The ground-state spin of spins 1 and 3/2 on a polyhedron of 9 triangles and 3 pentagons

Sites 1, 3…7, 9, 10, 11 have spin s = 3/2; sites 2, 8 have spin s = 1. H = Σ J Sᵢ·Sⱼ over 21 bonds:
J = 1 on the path 1–2–…–11, 1–6, 1–7, 2–11, 3–5, 4–8, 4–10, 5–8, 6–8, 7–9, 8–10, 9–11
Without diagonalizing, which total spin from 1/2 to 31/2 has the least energy E(S)? M is the total Sᶻ.

Bounds are rounded outwards (lower ones down, upper ones up). Differences and the percentage come from the printed bounds.

Lieb–Mattis fails on the loop 1–6–7–1, with its 3 antiferromagnetic bonds. A best collinear state turns 2, 4, 6, 9 down and frustrates 1–7, 3–5, 5–8, 7–8, 8–10, 10–11, for an energy −40.5 + 2×11.25 = −18 and |M| = 9/2. Others tie with it at |M| = 5/2.

S(A) sums the spins on the sites A, and a ⊗ b → c gives the sizes of two spins and of their sum. In a coupled state Sᵢ acts as gᵢS(A) (projection theorem), with g = 1 at first. Joining A to B adds the energy K times the product S(A)·S(B), where K = Σ J gᵢgⱼ over the bonds between them:
  Align S(1,3,11) to 9/2: g = 1/3.
  Align S(4,6,9) to 9/2: g = 1/3.
  Align S(5,7,10) to 9/2: g = 1/3.
  S(4,6,9) with S(5,7,10), 9/2 ⊗ 9/2 → 4: product (20 − 24.75 − 24.75)/2 = −14.75, K = 6×1×(1/3)×(1/3) = 2/3, energy −59/6; g scales by 1/2 and 1/2.
  S(4,5,6,7,9,10) with S₈, 4 ⊗ 1 → 3: product (12 − 20 − 2)/2 = −5, K = 6×1×(1/6) = 1, energy −5; g scales by (20 − 5)/12 = 5/4 and −1/4.
  S(1,3,11) with S₂, 9/2 ⊗ 1 → 7/2: product (15.75 − 24.75 − 2)/2 = −5.5, K = 3×1×(1/3) = 1, energy −5.5; g scales by (24.75 − 5.5)/15.75 = 11/9 and −2/9.
  S(1,2,3,11) with S(4…10), 7/2 ⊗ 3 → 1/2: product (0.75 − 15.75 − 12)/2 = −13.5, K = 6×1×(5/24)×(11/27) = 55/108, energy −6.875.
So min E ≤ −59/6 − 5 − 5.5 − 6.875 = −653/24, with S = 1/2. A matrix-product state certifies E(1/2) ≤ −28.923. Any sector with a lower bound above that is out.

Split H − (15/4)M into solvable pieces, whose minima add up to a lower bound. M′ is a piece's own M:
  (5/6) S₁·S₂ − (5/4)M′ is least at 3/2 ⊗ 1 → 1/2: (5/6)×(−5/2) − (5/4)×(1/2) = −65/24; likewise S₂·S₃ and S₂·S₁₁
  (1/6) S₂·S(1,3,11) is least at 1 ⊗ 9/2 → 7/2: (1/6)×(−11/2) = −11/12
  (1/2) S(1,6,7)² − (5/2)M′ is least at spin 3/2: (1/2)×(15/4) − (5/2)×(3/2) = −15/8; likewise S(3,4,5)² and S(9,10,11)²
  (1/2) S(4,8,10)² − (5/4)M′ is least at spin 1: (1/2)×2 − (5/4)×1 = −1/4; likewise S(5,6,8)² and S(7,8,9)²
Bonds in several pieces get their full J: 5/6 + 1/6 = 1 on 1–2 (and bonds equivalent by symmetry). The pieces' fields total 5/2 + 5/4 = 15/4 on 1, 3…7, 9, 10, 11; 3×5/4 = 15/4 on 2, 8. Subtract the squares' s(s+1) terms, 249/8. The sum is −3×65/24 − 11/12 − 3×15/8 − 3×1/4 − 249/8 = −1117/24, so at M = S, E(S) ≥ −1117/24 + (15/4)S. That reaches −28.923 at S ≈ 4.70, and excludes S ≥ 11/2.

A moment bound minimizes ⟨H⟩ requiring only ⟨O†O⟩ ≥ 0 for spin polynomials O of a given degree (at degree 3, scalars and vectors on connected sites), and that S² acts as S(S+1) in the moments used. Optimality adds two facts about a sector's lowest state: ⟨[H, Sᵢ·Sⱼ×Sₖ]⟩ = 0, and ⟨[O, [H, O]]⟩ ≥ 0 for O = Σ c Sᵢ·Sⱼ. Certified bounds on E(S) (costs are for S = 1/2), with a dash where one wasn't run:
S | multiplets | degree 1 (13 moments, <0.1 s) ≥ | degree 2 (296, 0.3 s) ≥ | + optimality (296, 0.4 s) ≥ | + degree 3 (2013, 5 s) ≥ | trial ≤
1/2 | 18,594 | −39.135 | −29.807 | −29.648 | −29.160 | −28.923
3/2 | 33,419 | −38.694 | −29.333 | −29.188 | −28.734 | −28.515
5/2 | 41,906 | −37.560 | −28.228 | – | – | –
7/2 | 43,382 | −35.813 | −26.493 | – | – | –
9/2 | 39,010 | −33.563 | −24.176 | – | – | –
The spins not listed are already excluded.

Degree 1 removes none; degree 2 removes S = 5/2, 7/2 and 9/2; optimality removes none; degree 3 removes S = 3/2. E(1/2) is enclosed to 0.237 (0.82% of 28.923). So the ground state has S = 1/2, and not the collinear 5/2 or 9/2. The lowest level of another spin lies between −28.734 + 28.923 = 0.189 and −28.515 + 29.16 = 0.645 higher. In H − hM, no higher spin crosses before h = 0.189.

Uncertified, symmetrized ⟨Sᵢ·Sⱼ⟩ at S = 1/2 in the last relaxation (trial state in brackets), for one bond of each symmetry class: −1.68 (−1.71) on 1–2, −1.53 (−1.48) on 1–6, −1.52 (−1.56) on 4–5, −0.76 (−0.77) on 4–8, −1.95 (−1.87) on 4–10.